Certifying the spin gap of a C₁₄H₁₄ non-Kekulé diradical with one hexagon in the Hubbard model

The molecule is C₁₄H₁₄, with the SMILES [CH2]C(=C)C([CH2])=Cc1ccccc1C=C. Its 14 carbons, numbered in that order, have one π orbital each, and the 14 bonds are 1–2–3, 4–5, 6–7–…–14, 2–4, 4–6 and 7–12. The Hamiltonian is H = −t Σ hᵢⱼ + U Σ nᵢ↑nᵢ↓, where hᵢⱼ = Σσ (c†ᵢσ cⱼσ + h.c.) hops along a bond. Here t = 1 and U = 2, so energies are in units of t.

For 14 π electrons in this finite lattice model, E(M) is the lowest energy with Sᶻ = M, that is, with total spin at least M. Is the ground state a singlet, and by what margin?

Bounds are rounded outwards (lower ones down, upper ones up). Gaps and ratios come from the rounded numbers.

The Hückel levels are ±2.288, ±1.970, ±1.414, ±1.286, ±0.874, ±0.684 and 0 (twice), so 14 free electrons leave an open shell, with two in the two orbitals at 0. That level is spanned by |1⟩ − |3⟩ and 2|5⟩ − 2|6⟩ + |8⟩ − |10⟩ + |12⟩ − |14⟩, which share no atom. Atoms 1, 3, 4, 7, 9, 11 and 13 form one sublattice, against seven in the other, so Lieb's theorem gives S = 0, but not the size of the gap.

Free electrons have −17.03 at M = 0 and −17.03 at M = 1. With the interaction, matrix-product states of bond dimension 200 give E(0) ≤ −11.4815 and E(1) ≤ −11.4485.

The trial states suggest Δ = E(1) − E(0) ≈ 0.0330, but a positive lower bound on Δ needs a lower bound on E(1) above −11.4815. We minimize ⟨H⟩ over moments for which ⟨A†B⟩ is a positive semidefinite matrix, and verify the dual solution in interval arithmetic. The sector enters as ⟨A†Z⟩ = 0 for Z = Σnᵢ − 14 and, for M = 1, the total Sᶻ − 1. Moments are averaged over particle–hole conjugation and the symmetry (1↔3). Rung 0 draws A and B from 1, cᵢσ, nᵢ, nᵢ↑nᵢ↓, cᵢ↑cᵢ↓ and the spins Sᵢ, and each later rung adds a family, all together with adjoints, spin-rotated images and i ↔ j.

rung | added | moments | seconds | E(0) ≥ | E(1) ≥ | Δ ≥ | Δ ≤
0 | – | 371 and 657 | 0.6 | −17.0315 | −17.0315 | −5.5500 | 5.5830
1 | nᵢ↓cᵢ↑ on the 14 atoms | 486 and 893 | 1.0 | −12.2159 | −11.9729 | −0.4914 | 0.7674
2 | Sᶻᵢcⱼ↑ + S⁻ᵢcⱼ↓ on the 14 bonds | 915 and 1801 | 4.5 | −11.7858 | −11.6702 | −0.1887 | 0.3373
3 | Sᶻᵢcₖ↑ + S⁻ᵢcₖ↓ on the 18 pairs i, k two bonds apart | 1886 and 3822 | 32 | −11.6472 | −11.5895 | −0.1080 | 0.1987

No rung proves Δ > 0: the last leaves 0.1410 between the bounds on E(1), which is 4.3 times the expected gap. The differences of each rung's two lower bounds, 0.2430, 0.1156 and 0.0577 from rung 1 on, are only estimates. At rung 2, a rotation-invariant mixture with only ⟨S²⟩ ≥ 2 has 915 moments and gives E(1) ≥ −11.7858, a loss of 0.1156.

Some uncertified moments at rung 3, beside the symmetry-averaged trial states', are:

moment | M = 0, optimum | M = 0, trial | M = 1, optimum | M = 1, trial
⟨Sᶻ₁⟩ | 0.000 | 0.000 | 0.282 | 0.280
⟨Sᶻ₂⟩ | 0.000 | 0.000 | −0.056 | −0.058
⟨Sᶻ₄⟩ | 0.000 | 0.000 | −0.027 | −0.045
⟨Sᶻ₅⟩ | 0.000 | 0.000 | 0.203 | 0.218
⟨Sᶻ₆⟩ | 0.000 | 0.000 | 0.172 | 0.211
⟨Sᶻ₇⟩ | 0.000 | 0.000 | −0.020 | −0.034
⟨Sᶻ₈⟩ | 0.000 | 0.000 | 0.051 | 0.059
⟨Sᶻ₉⟩ | 0.000 | 0.000 | −0.009 | −0.024
⟨h₁₂⟩ | 1.208 | 1.210 | 1.210 | 1.224
⟨h₂₄⟩ | 0.722 | 0.712 | 0.697 | 0.658
⟨h₄₅⟩ | 1.300 | 1.293 | 1.291 | 1.324
⟨h₄₆⟩ | 1.064 | 1.075 | 1.074 | 1.072
⟨h₆₇⟩ | 1.038 | 0.957 | 1.017 | 0.967
⟨h₇₈⟩ | 1.077 | 1.109 | 1.084 | 1.104
⟨h₇,₁₂⟩ | 0.984 | 1.027 | 0.988 | 1.023
⟨h₈₉⟩ | 1.307 | 1.302 | 1.299 | 1.304

For other values of U the first rungs give these lower bounds on Δ.

U | E(0) ≤ | E(1) ≤ | difference | rung 1 | rung 2
1 | −13.990 | −13.978 | 0.012 | −0.156 | −0.065
4 | −7.898 | −7.848 | 0.050 | −1.054 | −0.456
8 | −4.498 | −4.461 | 0.037 | −1.185 | −0.540
16 | −2.341 | −2.320 | 0.021 | −0.800 | −0.349